Delsarte–Yudin and Cohn–Woo three-point bounds for 25 particles on the sphere S⁶ with the long-range repulsion −r

N = 25 classical particles lie on the unit sphere in ℝ⁷, and r is the chord between two. The energy E sums −r over all 300 pairs, and E₀ is its minimum.

Bounds are rounded outwards (lower ones down, upper ones up). The percentages that pairs and triples leave or close come from the printed bounds.

With t = x·y = 1 − r²/2, a pair has f(t) = −(2 − 2t)^(1/2). The zonal polynomials of S⁶ are P₁ = t, P₂ = (7t² − 1)/6, P₃ = (3t³ − t)/2, P₄ = (33t⁴ − 18t² + 1)/16, … By the addition theorem, each structure factor S_k = 1 + (2/25) Σ_pairs P_k(t) is a sum of squares. For h = Σ c_k P_k,
E = 312.5 c₀ − 12.5 h(1) + Σ_pairs (f − h) + 12.5 Σ_(k≥1) c_k S_k,
so E₀ ≥ 312.5 c₀ − 12.5 h(1) if h ≤ f and c₁, c₂, … ≥ 0.

Where should h touch f? The uniform moments are ⟨t^j⟩ = 0, 1/7, 0, 1/21, … If S₁ to S_m vanished, a particle's 24 partners would have Σ t^j = 25⟨t^j⟩ − 1 = −1, 18/7, −1, 4/21, … up to j = m. Rule m, the Gauss or Radau quadrature for these sums, puts w partners at each root t of a polynomial. As f's derivatives are nonnegative, its Hermite interpolant there is an h ≤ f. Each has c_k ≥ 0, and proves E₀ ≥ 12.5 Σ w f. The last column is the rule's own 1 + Σ w P_(m+1)(t), which no real configuration can make negative. All entries are calculated from the unrounded t and w.
m | polynomial | t (w) | f(t) | lower bound | S_(m+1)
1 | 24t + 1 | −1/24 (24) | −1.443 | −433.02 | −3.0
2 | (t + 1)(161t − 11) | −1 (2.47), 0.068 (21.53) | −2.000, −1.365 | −429.126 | −2.2
3 | 119t² + 42t − 11 | −0.528 (7.4), 0.175 (16.6) | −1.748, −1.284 | −428.2219 | 0.83
At m = 4 the rule needs w = −2.7 at t = −1. Rule 3 has S₅ = 2.1, S₆ = 0.98, S₇ = 0.36, S₈ = 1.1, S₉ = 1.2, and nothing negative up to k = 16, so by duality those degrees add nothing.

For an explicit h of degree 3, round the nodes to −0.5, −0.5, 0.2, 0.2 (doubled where h is tangent). Calculated unrounded and shown to 6 decimals, f's divided differences are
order 0: −1.732051, −1.732051, −1.264911, −1.264911
order 1: 0.57735, 0.667342, 0.790569
order 2: 0.12856, 0.176038
order 3: 0.067826
h = −1.732051 + 0.57735(t + 0.5) + 0.12856(t + 0.5)² + 0.067826(t + 0.5)²(t − 0.2)
= −1.414627 + 0.709302t + 0.182821t² + 0.067826t³
= −1.38851 + 0.731911 P₁ + 0.156704 P₂ + 0.045217 P₃.
Here f − h = (t + 0.5)²(t − 0.2)² f⁽⁴⁾(ξ)/24 ≥ 0, h(1) = −0.454678 and E₀ ≥ −428.226.

Could real particles follow rule 3? Call its shells A, B. The polynomials ℓ_a = Σ ℓ_ak P_k that are 1 on shell a and 0 on the others are 0.249 − 1.4223 P₁, 0.751 + 1.4223 P₁. Sums of their products would be uniform averages, so a pair in shell c, at t, would carry 25 Σ ℓ_ak ℓ_bk P_k(t)/n_k − ℓ_a(1)δ_bc − ℓ_b(1)δ_ac triangles with the other sides a and b, where n_k = 1, 7 counts harmonics. The table uses the unrounded t and ℓ.
ab on c | Gram determinant | count
AA on A | −0.131 | 0.082
AB on A | 0.509 | 6.317
BB on A | 0.628 | 10.285
AA on B | 0.509 | 2.815
AB on B | 0.628 | 4.583
BB on B | 0.919 | 11.018
The count is positive, although a negative determinant forbids the triangle, for AA on A. About one particle, each of its B partners would see others at azimuthal cosines −0.576 (×4.583), 0.149 (×11.018), so (from the unrounded values) their structure factors on S⁵ would start 0, 0, 0.25, 1.08, 1.98, 0.76.

For three distinct particles x, y, z let u = x·y, v = x·z, p = y·z − uv and q = (1 − u²)(1 − v²). The zonal polynomials of the azimuths about x become Q₀ = 1, Q₁ = p, Q₂ = (6p² − q)/5, Q₃ = (8p³ − 3pq)/5, Q₄ = (80p⁴ − 48p²q + 3q²)/35, Q₅ = (24p⁵ − 20p³q + 3pq²)/7, … Averaged over triples, M_k[i, j] = 23⟨u^i v^j Q_k⟩ + ⟨u^(i+j) (1 − u²)^k⟩ is positive semidefinite, by the same addition theorem, and the Gram determinant requires q ≥ p². A semidefinite program adds this up to total degree D, and interval arithmetic verifies its bound.
D | moments | nearest shells t (w) with w > 0.06, uncertified | lower bound | seconds
6 | 22 | −0.53 (7.4), 0.18 (16.6) | no gain | 0.1
8 | 40 | −0.53 (7.4), 0.18 (16.6) | no gain | 0.3
10 | 66 | −0.63 (0.1), −0.53 (7.2), 0.09 (0.5), 0.18 (16.1) | −428.2207 | 0.9
12 | 101 | −0.65 (0.1), −0.53 (7.3), −0.19 (0.1), 0.18 (16.6) | −428.2204 | 1.8
14 | 146 | −0.53 (6.9), −0.45 (0.4), −0.07 (0.1), 0.18 (16.5) | −428.2202 | 5.3
16 | 203 | −0.59 (0.4), −0.52 (6.9), −0.24 (0.1), 0.18 (16.5) | −428.2199 | 14

The best of 1000 numerical descents has, numerically, 4 kinds of site (12 + 8 + 3 + 2), with t from −0.583 to 0.304. Its verified energy gives −428.2199 ≤ E₀ ≤ −428.1904. Random positions average −415.58, so the correlation energy (the amount that the upper bound saves) is 12.61. Pairs alone leave 0.25% of the correlation energy. Triples close 0% of that at D = 6, 0% at D = 8, 3.8% at D = 10, 4.8% at D = 12, 5.4% at D = 14 and 6.3% at D = 16, leaving 0.23%.

At D = 12 the gain over pairs (uncertified) falls to under 1% without q ≥ p², 91% without M₀, 48% without M₁ and under 1% without M₂. It stays above 95% without any one of M₃, M₄ and M₅. These tests don't cover the other constraints. At D = 16, S₁ to S₅ are 0, 0, 0.00029, 0.83, 2.1 in the relaxed optimum (where 0 means under 10⁻⁴) and 5.2×10⁻¹⁰, 0.00028, 0.0049, 0.93, 2.0 in the trial. On the trial, the certificate's slack comes from penalized triangles (59%), M₂ (31%), M₁ (6%) and smaller terms (4%). No pair's slack can exceed the gap, so interval bounds on it show that a ground state has every r ≥ 0.15.